Local energies for two electrons on a trigonal bipyramid

The bonds ⟨ij⟩ are 1–2, 1–3, 1–4, 1–5, 2–3, 2–4, 2–5, 3–4, 3–5. An up and a down electron hop with amplitude −t, and have energy U on the same site and V on bonded sites. Enclose the lowest eigenvalue E₀ for
  (a) t = 1; U = 4; V = 2
  (b) t = 2; U = 8; V = 1
  (c) t = 2 on 1–2, 1–3, 2–3 and 1 elsewhere; U = −4; V = 2

Bounds are rounded outwards (lower ones down, upper ones up). Percentages come from the rounded numbers as printed.

(a) Let ψ depend on the particles' sites, in the order named. No off-diagonal element is positive, so by Perron–Frobenius some ground state is nonnegative and has every symmetry. Up to the site permutations (1 2 3), (1 2) and (4 5), and exchanging the electrons, the amplitudes (with their weights) are ψ₁ on [1,1] (3), ψ₂ on [1,2] (6), ψ₃ on [1,4] (12), ψ₄ on [4,4] (2), ψ₅ on [4,5] (2). The weight w counts the configurations that share an amplitude. H is symmetric for the squared norm Σ wψ², and ⟨H⟩ = Σ wψ(Hψ)/Σ wψ². On the amplitudes, H acts as
  (Hψ)₁ = 4ψ₁ − 4ψ₂ − 4ψ₃
  (Hψ)₂ = −2ψ₁ − 4ψ₃
  (Hψ)₃ = −ψ₁ − 2ψ₂ − ψ₄ − ψ₅
  (Hψ)₄ = −6ψ₃ + 4ψ₄
  (Hψ)₅ = −6ψ₃
The row sums are −4, −6, −5, −2, −6, so E₀ ≥ −6 (Gershgorin).

For any positive ψ, the lowest level is a weighted average of the entry-by-entry ratios Hψ/ψ, as the overlap of ψ with that nonnegative ground state shows. So the least ratio is a lower bound (Barta), while ⟨H⟩ is an upper bound. ψ = (5, 6, 5, 4, 6) gives Hψ = (−24, −30, −27, −14, −30), with ratios −4.8, −5, −5.4, −3.5, −5. The least gives E₀ ≥ −27/5 = −5.4, and ⟨H⟩ = (−360 − 1080 − 1620 − 112 − 360)/(75 + 216 + 300 + 32 + 72) = −3532/695 ≤ −5.0820.

ψ = (6, 7, 6, 4, 7) gives Hψ = (−28, −36, −31, −20, −36), with ratios of about −4.67, −5.14, −5.17, −5, −5.14. The least gives E₀ ≥ −31/6 ≥ −5.1667, and ⟨H⟩ = (−504 − 1512 − 2232 − 160 − 504)/(108 + 294 + 432 + 32 + 98) = −1228/241 ≤ −5.0954.

ψ = (37, 45, 39, 26, 46) gives Hψ = (−188, −230, −199, −130, −234), with ratios of about −5.08, −5.11, −5.10, −5, −5.09. The least gives E₀ ≥ −46/9 ≥ −5.1112, and ⟨H⟩ = (−20868 − 62100 − 93132 − 6760 − 21528)/(4107 + 12150 + 18252 + 1352 + 4232) ≤ −5.0978.

Hence −5.1112 ≤ E₀ ≤ −5.0978, a gap of 0.26% of the trial energy's depth below the best unsymmetrized configuration (at 0). Numerically (uncertified) E₀ ≈ −5.0979, so the lower bound has over 99% of the slack.

(b) Now
  (Hψ)₁ = 8ψ₁ − 8ψ₂ − 8ψ₃
  (Hψ)₂ = −4ψ₁ − 3ψ₂ − 8ψ₃
  (Hψ)₃ = −2ψ₁ − 4ψ₂ − 3ψ₃ − 2ψ₄ − 2ψ₅
  (Hψ)₄ = −12ψ₃ + 8ψ₄
  (Hψ)₅ = −12ψ₃
The row sums are −8, −15, −13, −4, −12, so E₀ ≥ −15.

ψ = (5, 6, 5, 3, 5) gives Hψ = (−48, −78, −65, −36, −60), with ratios −9.6, −13, −13, −12, −12. The least gives E₀ ≥ −13, and ⟨H⟩ = (−720 − 2808 − 3900 − 216 − 600)/(75 + 216 + 300 + 18 + 50) = −8244/659 ≤ −12.5098.

ψ = (13, 18, 15, 9, 15) gives Hψ = (−160, −226, −191, −108, −180), with ratios of about −12.31, −12.56, −12.73, −12, −12. The least gives E₀ ≥ −191/15 ≥ −12.7334, and ⟨H⟩ = (−6240 − 24408 − 34380 − 1944 − 5400)/(507 + 1944 + 2700 + 162 + 450) ≤ −12.5580.

ψ = (58, 81, 68, 40, 65) gives Hψ = (−728, −1019, −854, −496, −816), with ratios of about −12.55, −12.58, −12.56, −12.4, −12.55. The least gives E₀ ≥ −1019/81 ≥ −12.5803, and ⟨H⟩ = (−126672 − 495234 − 696864 − 39680 − 106080)/(10092 + 39366 + 55488 + 3200 + 8450) ≤ −12.5607.

Hence −12.5803 ≤ E₀ ≤ −12.5607, a gap of 0.16% of the trial energy's depth below the best unsymmetrized configuration (at 0). Numerically E₀ ≈ −12.5608, so the lower bound has over 99% of the slack.

(c) Now
  (Hψ)₁ = −4ψ₁ − 8ψ₂ − 4ψ₃
  (Hψ)₂ = −4ψ₁ − 2ψ₂ − 4ψ₃
  (Hψ)₃ = −ψ₁ − 2ψ₂ − 2ψ₃ − ψ₄ − ψ₅
  (Hψ)₄ = −6ψ₃ − 4ψ₄
  (Hψ)₅ = −6ψ₃
The row sums are −16, −10, −7, −10, −6, so E₀ ≥ −16.

ψ = (3, 2, 1, 1, 1) gives Hψ = (−32, −20, −11, −10, −6), with ratios of about −10.67, −10, −11, −10, −6. The least gives E₀ ≥ −11, and ⟨H⟩ = (−288 − 240 − 132 − 20 − 12)/(27 + 24 + 12 + 2 + 2) = −692/67 ≤ −10.3283.

ψ = (11, 7, 4, 4, 3) gives Hψ = (−116, −74, −40, −40, −24), with ratios of about −10.55, −10.57, −10, −10, −8. The least gives E₀ ≥ −74/7 ≥ −10.5715, and ⟨H⟩ = (−3828 − 3108 − 1920 − 320 − 144)/(363 + 294 + 192 + 32 + 18) = −9320/899 ≤ −10.3670.

ψ = (63, 40, 21, 20, 13) gives Hψ = (−656, −416, −218, −206, −126), with ratios of about −10.41, −10.4, −10.38, −10.3, −9.69. The least gives E₀ ≥ −656/63 ≥ −10.4127, and ⟨H⟩ = (−123984 − 99840 − 54936 − 8240 − 3276)/(11907 + 9600 + 5292 + 800 + 338) ≤ −10.3903.

Hence −10.4127 ≤ E₀ ≤ −10.3903, a gap of 0.35% of the trial energy's depth below the best unsymmetrized configuration (at −4). Numerically E₀ ≈ −10.3911, so the lower bound has 96% of the slack.